Ising model on the stacked kagome lattice, with J₁, J₁′, J₂, J₃, J₄ and J₄″

The infinite stacked kagome lattice consists of the integer points (x, y, z) with x and y not both even, with metric R² = x² + xy + y² + z². Each site has a spin σ = ±1, and H = Σ J σᵢσⱼ, counting each pair once, with couplings labelled by symmetry class.

class | R² | example | pairs per site
1 | 1 | (1,0,0) to (0,1,0), Δz = 0 | 2
1′ | 1 | (1,0,0) to (1,0,1), Δz = ±1 | 1
2 | 2 | (0,1,0) to (1,0,1) | 4
3 | 3 | (−1,0,0) to (0,1,0) | 2
4 | 4 | (−1,0,0) to (0,1,1), Δz = ±1 | 4
4″ | 4 | (1,0,0) to (1,0,2), Δz = ±2 | 1

Bound the ground-state energy per site, E₀, for (J₁, J₁′, J₂, J₃, J₄, J₄″) = (3, 1, −2, −1, 2, 1), (8, 6, 3, −1, −2, 4), (10, 9, 2, 5, 1, 3) and (10, 3, −2, 10, 3, 3).

With spatial averages C = ⟨σᵢσⱼ⟩, the energy per site is E = 2J₁C₁ + J₁′C₁′ + 4J₂C₂ + 2J₃C₃ + 4J₄C₄ + J₄″C₄″. An inequality that holds in every state of a small cluster can be averaged over all the cluster's symmetry images. That makes it a linear constraint on these moments in any configuration, periodic or not. Below, a, b, c, … are the values on a cluster's sites, in order, and brackets give the classes of their pairs. Each step adds a constraint that the last optimum violates, and minimizes E again. The steps were picked from a wider search, with the final certificate known.

For (3, 1, −2, −1, 2, 1), E = 6C₁ + C₁′ − 8C₂ − 2C₃ + 8C₄ + C₄″. Term by term, E ≥ −26 at the moments (C₁, C₁′, C₂, C₃, C₄, C₄″) = (−1, −1, 1, 1, −1, −1).
On the triangle a (1,0,0), b (0,1,0), c (1,1,1) [ab in class 1; ac, bc in 2], ⟨(a+b−c)²⟩ = 3 + 2C₁ − 4C₂ ≥ 1, as the sum is odd, so L₁ = 1 + C₁ − 2C₂ ≥ 0. It was −2 at the last optimum; now linear programming gives E ≥ −18 at (−1, −1, 0, 1, −1, −1).
On the triangle a (−1,1,0), b (0,1,0), c (1,0,1) [ab in 1; bc in 2; ac in 4], (a+b+c)² ≥ 1 gives L₂ = 1 + C₁ + C₂ + C₄ ≥ 0. It was −1; now E ≥ −50/3 at (−1/3, −1, 1/3, 1, −1, −1).
On (1,0,0), (1,0,1), (1,0,2) [ab, bc in 1′; ac in 4″], (a+b+c)² ≥ 1 gives L₃ = 1 + 2C₁′ + C₄″ ≥ 0. It was −2; now E ≥ −47/3 at (−1/3, 0, 1/3, 1, −1, −1).
On (0,−1,0), (1,0,0), (1,0,1) [bc in 1′; ab in 3; ac in 4], (a−b+c)² ≥ 1 gives L₄ = 1 − C₁′ − C₃ + C₄ ≥ 0. It was −1; now E ≥ −44/3 at (−1/3, −1, 1/3, 1, −1, 1).
The certificate is E + 44/3 = (14/3)L₁ + (4/3)L₂ + L₃ + L₄ + (1 − C₃) + (17/3)(1 + C₄), in which no term is negative. From above, a search of periodic cells suggests σ = −1 only where 2x − 2y + 3z ≡ 0, 1, 2 mod 6 (18-site cell). Per cell 24 of 36, 18 of 18, 24 of 72, 0 of 36, 72 of 72 and 0 of 18 pairs are antiparallel, which matches the optimum, so E₀ = −44/3.
Relative to the ordering energy (a uniformly random configuration’s energy minus this one’s), 44/3, the gap went 77%, 23%, 14%, 6.8%, 0, and dropping one constraint reopens it to 64% (L₁), 9.1% (L₂), 14% (L₃) or 6.8% (L₄). For general couplings the multipliers are (2J₁ − 4J₂)/3 on L₁, (4J₁ + 4J₂)/3 on L₂, J₄″ on L₃, 2J₄″ − J₁′ on L₄, J₁′ − 2J₃ − 2J₄″ on (1 − C₃) and (3J₁′ + 12J₄ − 4J₁ − 4J₂ − 6J₄″)/3 on (1 + C₄). Varying J₃ alone, the proof holds for J₃ ≤ −1/2.

For (8, 6, 3, −1, −2, 4), E = 16C₁ + 6C₁′ + 12C₂ − 2C₃ − 8C₄ + 4C₄″. With L₁ to L₄, E ≥ −42 at (−1, 0, −1, 1, 1, −1).
On the sites of L₁, (a+b+c)² ≥ 1 gives L₅ = 1 + C₁ + 2C₂ ≥ 0. It was −2; now E ≥ −30 at (−1, 0, 0, 1, 1, −1).
On (1,0,0), (0,−1,1), (1,0,2) [ab, bc in 4; ac in 4″], (a−b+c)² ≥ 1 gives L₆ = 1 − 2C₄ + C₄″ ≥ 0. It was −2; now E ≥ −28 at (−1, −1, 0, 1, 1, 1).
On (1,0,0), (0,1,0), (1,1,0) [all pairs in class 1], (a+b+c)² ≥ 1 gives L₇ = 1 + 3C₁ ≥ 0. It was −2; now E ≥ −64/3 at (−1/3, −1, −1/3, 1, 1, 1).
On (1,0,0), (0,1,0), (1,0,1) [ab in 1; ac in 1′; bc in 2], (a+b+c)² ≥ 1 gives L₈ = 1 + C₁ + C₁′ + C₂ ≥ 0. It was −2/3; now E ≥ −52/3 at (−1/3, −1/3, −1/3, 1, 1, 1).
On the sites of L₄, (b+c−a)² ≥ 1 gives L₉ = 1 + C₁′ − C₃ − C₄ ≥ 0. It was −4/3; now E ≥ −16 at (−1/3, −1/3, −1/3, 1/3, 1/3, −1/3).
On a (1,0,0), b (0,1,0), c (1,1,0), d (1,0,1), e (0,1,1) [ab, ac, bc, de in 1; ad, be in 1′; ae, bd, cd, ce in 2], ⟨(a+b+c+d+e)²⟩ = 5 + 8C₁ + 4C₁′ + 8C₂ ≥ 1, so L₁₀ = 1 + 2C₁ + C₁′ + 2C₂ ≥ 0. It was −2/3; now E ≥ −40/3 at (−1/3, 0, −1/6, 1, 0, −1).
The certificate is E + 40/3 = 4L₆ + (4/3)L₇ + 6L₁₀ + 2(1 − C₃). Take σ = −1 only where 2x − 2y + z ≡ 0, 1, 2 mod 6 (18-site cell). Per cell 24 of 36, 6 of 18, 48 of 72, 0 of 36, 24 of 72 and 12 of 18 pairs are antiparallel, and the moments are (−1/3, 1/3, −1/3, 1, 1/3, −1/3), so E₀ = −40/3.
Relative to the ordering energy, 40/3, the gap went 215%, 125%, 110%, 60%, 30%, 20%, 0, and dropping one constraint reopens it to 50% (L₆), 20% (L₇) or 20% (L₁₀). The simpler choice of σ = −1 only where x − y ≡ 0 mod 3 (9-site cell) has moments (−1/3, 1, −1/3, 1, 1, 1), so the certificate's nonzero term is L₁₀ = 2/3, and it lies 6·(2/3) = 4 above the lower bound.

For (10, 9, 2, 5, 1, 3), E = 20C₁ + 9C₁′ + 8C₂ + 10C₃ + 4C₄ + 3C₄″. With L₁ to L₁₀, E ≥ −24 at (−1/3, −1, 1/3, −1, −1, 1).
On the sites of L₄, (a+b+c)² ≥ 1 gives L₁₁ = 1 + C₁′ + C₃ + C₄ ≥ 0. It was −2; now E ≥ −21 at (−1/3, 0, −1/6, −1, 0, −1).
On (1,0,0), (−1,1,0), (0,1,1) [ac, bc in 2; ab in 3], (a+b+c)² ≥ 1 gives L₁₂ = 1 + 2C₂ + C₃ ≥ 0. It was −1/3; now E ≥ −59/3 at (−1/3, 0, 0, −1, 0, −1).
On (1,−1,0), (−1,0,0), (0,1,0) [all pairs in class 3], (a+b+c)² ≥ 1 gives L₁₃ = 1 + 3C₃ ≥ 0. It was −2; now E ≥ −148/9 at (−1/3, −1/9, −1/9, −1/3, −5/9, −7/9).
On (−1,0,0), (0,1,0), (1,−1,1) [ab in 3; ac, bc in 4], (a+b+c)² ≥ 1 gives L₁₄ = 1 + C₃ + 2C₄ ≥ 0. It was −4/9; now E ≥ −47/3 at (−1/3, 0, −1/6, −1/3, −1/3, −1).
On a (1,0,−1), b (1,−1,0), c (1,0,0), d (0,1,0), e (1,0,1) [bc, cd in 1; ac, ce in 1′; ab, ad, be, de in 2; bd in 3; ae in 4″], ⟨(a+b+c+d+e)²⟩ = 5 + 4C₁ + 4C₁′ + 8C₂ + 2C₃ + 2C₄″ ≥ 1, so L₁₅ = 2 + 2C₁ + 2C₁′ + 4C₂ + C₃ + C₄″ ≥ 0. It was −2/3; now E ≥ −46/3 at (−1/3, −1/3, 0, −1/3, −1/3, −1/3).
On a (1,−1,0), b (−1,0,0), c (0,1,0), d (−1,0,1), e (0,1,1) [bd, ce in 1′; ab, ac, bc, de in 3; ad, ae, be, cd in 4], ⟨(a+b+c+d+e)²⟩ = 5 + 4C₁′ + 8C₃ + 8C₄ ≥ 1, so L₁₆ = 1 + C₁′ + 2C₃ + 2C₄ ≥ 0. It was −2/3; now E ≥ −14 at (−1/3, −1/3, 0, −1/3, 0, −1/3).
The certificate is E + 14 = (3/2)L₃ + 5L₇ + L₁₀ + (3/2)L₁₃ + (3/2)L₁₅ + 2L₁₆. Take σ = −1 only at (1,0,0), (0,1,0), (0,1,1), (1,0,2), (1,1,2), (1,1,3), with periods (2,0,0), (0,2,0), (0,0,4) (12-site cell). Per cell 16 of 24, 8 of 12, 24 of 48, 16 of 24, 24 of 48 and 8 of 12 pairs are antiparallel, which matches the optimum, so E₀ = −14.
Relative to the ordering energy, 14, the gap went 71%, 50%, 40%, 17%, 12%, 9.5%, 0, and dropping one constraint reopens it to 14% (L₃), 38% (L₇), 2.4% (L₁₀), 14% (L₁₃), 7.1% (L₁₅) or 9.5% (L₁₆). For general couplings the multipliers are (J₁′ − 2J₂ − 2J₄)/2 on L₃, (2J₁ − J₁′ − 2J₂ + 2J₄ + 2J₄″)/3 on L₇, J₁′ − 2J₄ − 2J₄″ on L₁₀, (J₁′ − 2J₂ + 4J₃ − 10J₄ − 2J₄″)/6 on L₁₃, (2J₂ + 2J₄ + 2J₄″ − J₁′)/2 on L₁₅ and 2J₄ on L₁₆. Varying J₂ alone, the proof holds for 1/2 ≤ J₂ ≤ 7/2. Below 1/2 the structure is beaten by σ = −1 only where x + z ≡ 0 mod 2 (6-site cell), with moments (−1/3, −1, 1/3, −1/3, 1/3, 1). Above 7/2 it is beaten by σ = −1 only at (1,0,−1), (1,0,0), (0,1,0), (0,1,1), (0,1,2), (1,1,2), (1,1,3), (1,0,4), (1,1,4), with periods (2,0,0), (0,2,0), (0,0,6) (18-site cell), with moments (−1/3, 1/3, −1/3, −1/3, −1/3, −1/3).

For (10, 3, −2, 10, 3, 3), E = 20C₁ + 3C₁′ − 8C₂ + 20C₃ + 12C₄ + 3C₄″. With L₁ to L₁₆, E ≥ −22 at (−1/3, 1/3, 1/3, −1/3, −1/3, −1).
On a (1,0,−1), b (0,−1,0), c (1,0,0), d (−1,1,0), e (1,0,1) [ac, ce in 1′; bc, bd, cd in 3; ab, ad, be, de in 4; ae in 4″], ⟨(a+b+c+d+e)²⟩ = 5 + 4C₁′ + 6C₃ + 8C₄ + 2C₄″ ≥ 1, so L₁₇ = 2 + 2C₁′ + 3C₃ + 4C₄ + C₄″ ≥ 0. It was −2/3; now E ≥ −21 at (−1/3, 2/3, 1/3, −1/3, −1/3, −1).
On the sites of L₁₀, ⟨(a+b+c−d−e)²⟩ = 5 + 8C₁ − 4C₁′ − 8C₂ ≥ 1, so L₁₈ = 1 + 2C₁ − C₁′ − 2C₂ ≥ 0. It was −1; now E ≥ −18 at (−1/3, −1/3, 1/3, −1/3, 0, −1/3).
On a (1,1,−1), b (1,0,0), c (0,1,0), d (1,1,0), e (2,1,0), f (0,1,1), g (1,1,1), k (2,1,1) [bc, bd, cd, de, fg, gk in 1; ad, cf, dg, ek in 1′; ab, ac, ae, bf, bg, cg, df, dk, eg in 2; be in 3; bk in 4; ce, fk in a further class 4′, with R² = 4; ag in 4″; af, ak in a further class 5, with R² = 5; ck, ef in a further class 5′, with R² = 5], ⟨(2b+c+d+e+k−a−f−g)²⟩ = 11 + 12C₁ − 4C₁′ − 20C₂ + 4C₃ + 4C₄ + 2C₄″ ≥ 1, so L₁₉ = 5 + 6C₁ − 2C₁′ − 10C₂ + 2C₃ + 2C₄ + C₄″ ≥ 0. It was −2/3; now E ≥ −53/3 at (−1/3, 0, 1/6, −1/3, −1/6, −1/3).
The certificate is E + 53/3 = (14/3)L₇ + (7/2)L₁₃ + (1/2)L₁₆ + (5/2)L₁₇ + (3/2)L₁₈ + (1/2)L₁₉. Take σ = −1 only at (1,0,0), (0,1,0), (1,2,0), (0,1,1), (1,1,1), (0,3,1), (0,1,2), (1,1,2), (1,3,2), (1,0,3), (1,1,3), (1,2,3), with periods (2,0,0), (−2,4,0), (0,0,4) (24-site cell). Per cell 32 of 48, 12 of 24, 40 of 96, 32 of 48, 56 of 96 and 16 of 24 pairs are antiparallel, which matches the optimum, so E₀ = −53/3.
Relative to the ordering energy, 53/3, the gap went 25%, 19%, 1.9%, 0, and dropping one constraint reopens it to 13% (L₇), 28% (L₁₃), 1.9% (L₁₆), 9.4% (L₁₇), 1.1% (L₁₈) or 1.9% (L₁₉). As C₄ = −1/6 − (1/3)L₇ − (1/4)L₁₃ + (1/4)L₁₆ + (1/4)L₁₇ + (5/4)L₁₈ − (1/4)L₁₉, any configuration within ε of E₀ has −1/6 − (1/2)ε ≤ C₄ ≤ −1/6 + (5/6)ε.

The searches whose results were kept took 0.1 s, with candidate clusters and inequalities already listed.